CH₃ torsion in methyl acrylate: the A–E splitting

The CH₃ group of methyl acrylate (SMILES C=CC(=O)OC), with the dihedrals O(terminal)–C–C–C near 0° and O–C–O–C near 0°, turns about its C–O bond. In cm⁻¹, on 2π-periodic functions,

H = −5.5 d²/dφ² + V, V = 429(1 − cos 3φ)/2 + 17(1 − cos 6φ)/2.

V was fitted to MP2/def2-TZVP energies along a relaxed scan, and F = 5.5 comes from the reduced moment of inertia; the rounded numbers define H.

H mixes the waves exp(imφ) only within a class of m modulo 3. Let E_A and E_E be the lowest levels for m ≡ 0 and m ≡ 1, and bound δ = E_E − E_A. All claims are about this model, not about experiment.

Bounds, including derived ones, are rounded outwards (lower ones down, upper ones up). Widths, ratios and the difference of two Ritz values come from the printed numbers.

With c = cos 3φ, V = 231.5 − 214.5c − 17c² ≥ 0. The positive function exp(bc) has local energy Hψ/ψ = V + 49.5(bc − b²(1 − c²)). At b = 1.44 that is 128.8568 − 143.22c + 85.6432c², least at c = 0.836, so by Barta's inequality both levels are at least 68.98.

In plane waves the diagonal is 5.5m² + 223, and m is coupled to m ± 3 by −107.25 and to m ± 6 by −4.25. For E_E keep the 5 waves m = −5, −2, 1, 4, 7, whose diagonal entries are 360.5, 245, 228.5, 311, 492.5. The lowest eigenvector of this block is about (0.231, 0.586, 0.678, 0.366, 0.101), and gives E_E ≤ 75.90.

Since V ≥ 0 and E_E ≤ 75.9, on the omitted waves H − E_E is at least the diagonal matrix 5.5m² − 75.9, which is 276.1 at m = −8, 474.1 at m = 10, 589.6 at m = −11 and 853.6 at m = 13, and larger beyond. Eliminating them (a Schur complement) therefore takes at most Σₘ H_am H_mb/(5.5m² − 75.9) from the block, as a matrix in a and b. The corners lose 107.25²/276.1 + 4.25²/589.6 = 41.691 at m = −5 and 107.25²/474.1 + 4.25²/853.6 = 24.283 at m = 7; the off-diagonal entries beside them lose 1.65 and 0.961, and the diagonal loses 0.0654 at m = −2 and 0.0381 at m = 4. With 72.41 subtracted from its diagonal, the lowered block has the positive pivots 246.4, 124.4, 60.28, 34.09, 0.55. So E_E ≥ 72.41.

Keeping more waves of least |m| in each class gives:

waves | E_A | E_E | δ | width/final δ | time
1 | ≤ 223.0 | ≤ 228.5 | no bound | – | <1 ms
3 | [30, 93] | [−81, 96] | [−174, 66] | 33000 | 6 ms
5 | [73.17, 75.28] | [72.41, 75.90] | [−2.9, 2.8] | 780 | 20 ms
7 | [73.963, 74.017] | [73.95, 74.06] | [−0.07, 0.10] | 23 | 30 ms
9 | [73.97527, 73.97600] | [73.9823, 73.9841] | [0.0063, 0.0089] | 0.36 | 40 ms
11 | [73.9753827, 73.9753887] | [73.982656, 73.982673] | [0.007267, 0.007291] | 0.0033 | 60 ms
13 | [73.975383435, 73.975383466] | [73.982658464, 73.982658559] | [0.00727499, 0.00727513] | 1.9×10⁻⁵ | 80 ms

With 1 wave the omitted floor, 49.5 at |m| = 3, is not above the rounded upper bound 223, so E_A has no Schur bound. Barta's bound misses E_A by 5.0, or 690 times δ, and the Schur bound overtakes it with 5 waves. The two levels' brackets separate with 9 waves. The difference of two Ritz values is no bound: with 7 waves it is 0.043. For methyl acrylate the splitting is 218.09 to 218.11 MHz, 0.00132 of the free rotor's value 5.5 cm⁻¹.

Changing one thing at a time:

change | waves | E_A | δ | lower end/0.00727499
CD₃ (F = 2.91) | 17 | [54.706, 54.707] | [6.932×10⁻⁵, 6.933×10⁻⁵] | 0.00953
CT₃ (F = 2.05) | 19 | [46.235, 46.236] | [2.679×10⁻⁶, 2.680×10⁻⁶] | 0.000368
cos 6φ term dropped | 13 | [69.610, 69.611] | [0.00848218, 0.00848220] | 1.17
coefficient 429 lowered to 360 | 13 | [68.111, 68.112] | [0.01695, 0.01696] | 2.33
coefficient 429 raised to 490 | 13 | [78.793, 78.794] | [0.003608, 0.003609] | 0.496

Without the term in cos 6φ H is Mathieu's operator with q = 429/49.5 ≈ 8.66667. The deep-well formula 297·√(2/π)·q^(3/4)·exp(−4√q) gives 0.009204, which is 1.09 times the certified 0.00848218.

Gaps and ratios use the printed bounds unless stated. Intermediate decimals and uncertified values are each rounded from full precision. The final splitting is the row with 13 waves.